The order of the low levels of LiHeH⁴⁺ (line, R = 0.8 bohr)

Two electrons move in the continuum around fixed nuclei: He, Li and H lie on a line in that order, with spacing R, where R = 0.8. In atomic units Ĥ = h₁ + h₂ + 1/r₁₂, with h = −∇²/2 − 2/r_He − 3/r_Li − 1/r_H. Energies omit the nuclear repulsion, 3/0.8 + 6/0.8 + 2/1.6 = 12.5. The point group is C∞v, of whose rotations about the z axis only multiples of 45° are used to sort the states. Levels are numbered 1¹Σ⁺, 2¹Σ⁺, … in each sector. How much of their order can be proved?

Bounds are rounded outwards (lower ones down, upper ones up). Gaps come from the printed numbers.

The states of h below −0.88 are counted by the eigenvalues above 1 of its Birman–Schwinger kernel. Expanding that in 1950 Sturmians, with a bound on the rest, shows that eigenvalue number 31 is at most 0.94, so there are only 30: 10×σ + 6×π + 3×δ + φ. Gaussian orbitals |i⟩ approximate those, and 5×σ + 3×π + δ more allow for correlation. Bounds on their residuals prove h ≥ Σ eᵢ|i⟩⟨i| − 0.88(1 − P), where P projects on all 43. These are the main ones used below, with their radius about the centre of charge, their mean inverse distance from each kind of centre (which shows where they sit) and their e:

orbital | √⟨r²⟩ | ⟨1/r_He⟩ | ⟨1/r_Li⟩ | ⟨1/r_H⟩ | e
1σ | 0.558 | 1.47 | 2.98 | 1.15 | −8.320
2σ | 0.954 | 2.02 | 1.38 | 1.04 | −4.967
1π | 1.20 | 0.92 | 1.08 | 0.79 | −3.450
3σ | 1.45 | 0.76 | 1.21 | 1.19 | −3.276
4σ | 1.7 | 0.85 | 0.73 | 0.84 | −2.316
2π | 1.9 | 0.67 | 0.65 | 0.65 | −2.017
5σ | 2.2 | 0.71 | 0.62 | 0.51 | −2.012
1δ | 2.1 | 0.55 | 0.59 | 0.52 | −1.819
3π | 2.6 | 0.49 | 0.55 | 0.45 | −1.688
6σ | 3.0 | 0.41 | 0.56 | 0.52 | −1.591

Without repulsion a configuration has its bare energy, the sum of its e. A state with an electron outside P is only known to lie above −8.320 − 0.88 = −9.200, a ceiling on every bound from these orbitals. Bazley's projection restores part of the repulsion: by Cauchy–Schwarz, 1/r₁₂ is at least the operator that is (Q r₁₂ Q)⁻¹ on a set Q of configurations and 0 elsewhere, so that replacement lowers every level. Here Q holds all 1849 products, and the true Ĥ in the same space gives upper bounds (31 s). Each gap is relative to the level's distance below the one-electron ion at −8.319.

level | leading configuration (uncertified) | its bare energy | lower | upper | gap
1¹Σ⁺ | (1σ)² 98% | −8.320 − 8.320 = −16.640 | −14.974 | −14.864 | 1.7%
1³Σ⁺ | 1σ 2σ 99% | −8.320 − 4.967 = −13.287 | −12.318 | −12.302 | 0.40%
2¹Σ⁺ | 1σ 2σ 96% | −8.320 − 4.967 = −13.287 | −11.975 | −11.894 | 2.3%
1³Π | 1σ 1π 98% | −8.320 − 3.450 = −11.770 | −10.901 | −10.886 | 0.58%
2³Σ⁺ | 1σ 3σ 98% | −8.320 − 3.276 = −11.596 | −10.830 | −10.819 | 0.44%
1¹Π | 1σ 1π 95% | −8.320 − 3.450 = −11.770 | −10.778 | −10.740 | 1.6%
3¹Σ⁺ | 1σ 3σ 92% | −8.320 − 3.276 = −11.596 | −10.671 | −10.617 | 2.3%
3³Σ⁺ | 1σ 4σ 92% | −8.320 − 2.316 = −10.636 | −9.986 | −9.969 | 1.0%
4¹Σ⁺ | 1σ 4σ 93% | −8.320 − 2.316 = −10.636 | −9.972 | −9.951 | 1.3%
4³Σ⁺ | 1σ 5σ 92% | −8.320 − 2.012 = −10.332 | −9.811 | −9.796 | 1.0%
5¹Σ⁺ | 1σ 5σ 91% | −8.320 − 2.012 = −10.332 | −9.776 | −9.745 | 2.2%
2³Π | 1σ 2π 95% | −8.320 − 2.017 = −10.337 | −9.751 | −9.735 | 1.1%
2¹Π | 1σ 2π 94% | −8.320 − 2.017 = −10.337 | −9.747 | −9.728 | 1.3%
1³Δ | 1σ 1δ 95% | −8.320 − 1.819 = −10.139 | −9.613 | −9.599 | 1.1%
1¹Δ | 1σ 1δ 94% | −8.320 − 1.819 = −10.139 | −9.611 | −9.595 | 1.3%
3³Π | 1σ 3π 92% | −8.320 − 1.688 = −10.008 | −9.549 | −9.535 | 1.2%
3¹Π | 1σ 3π 86% | −8.320 − 1.688 = −10.008 | −9.516 | −9.491 | 2.1%
5³Σ⁺ | 1σ 6σ 93% | −8.320 − 1.591 = −9.911 | −9.498 | −9.485 | 1.1%

The same calculation puts every other level at −9.461 or above, so exactly 5·1 + 4·2 + 5·3 + 4·6 = 52 states lie lower, counting each level's spin and spatial degeneracy. The proved order is 1¹Σ⁺ < 1³Σ⁺ < 2¹Σ⁺ < 1³Π < 2³Σ⁺ < 1¹Π < 3¹Σ⁺ < {3³Σ⁺, 4¹Σ⁺} < 4³Σ⁺ < {5¹Σ⁺, 2³Π, 2¹Π} < {1³Δ, 1¹Δ} < 3³Π < {3¹Π, 5³Σ⁺}, with overlapping enclosures in braces. Repulsion puts 2³Σ⁺ below 1¹Π, although 1σ 3σ starts 0.174 above 1σ 1π.

Separate Temple–Lehmann bounds with correlated Gaussians narrow 1¹Σ⁺ to [−14.8715637, −14.8715412], 1³Σ⁺ to [−12.304102, −12.303993], 2¹Σ⁺ to [−11.90194, −11.90135] and 1³Π to [−10.889117, −10.888662].

Where one configuration makes up at least half of both a triplet and a singlet of the same symmetry, the best of these enclosures test Hund's rule. The means are those of the pure configuration in each spin:

configuration | levels | ⟨r₁₂⟩ | ⟨1/r₁₂⟩ | singlet − triplet | lower level
1σ 2σ | 1³Σ⁺, 2¹Σ⁺ | 1.15, 0.899 | 1.01, 1.49 | [0.402053, 0.402752] | triplet
1σ 1π | 1³Π, 1¹Π | 1.28, 1.15 | 0.921, 1.13 | [0.110662, 0.149117] | triplet
1σ 3σ | 2³Σ⁺, 3¹Σ⁺ | 1.44, 1.40 | 0.810, 1.07 | [0.148, 0.213] | triplet
1σ 4σ | 3³Σ⁺, 4¹Σ⁺ | 1.69, 1.68 | 0.705, 0.746 | [−0.003, 0.035] | undecided
1σ 5σ | 4³Σ⁺, 5¹Σ⁺ | 2.18, 2.17 | 0.556, 0.623 | [0.020, 0.066] | triplet
1σ 2π | 2³Π, 2¹Π | 1.84, 1.83 | 0.640, 0.661 | [−0.012, 0.023] | undecided
1σ 1δ | 1³Δ, 1¹Δ | 2.02, 2.02 | 0.576, 0.586 | [−0.012, 0.018] | undecided
1σ 3π | 3³Π, 3¹Π | 2.54, 2.52 | 0.496, 0.553 | [0.019, 0.058] | triplet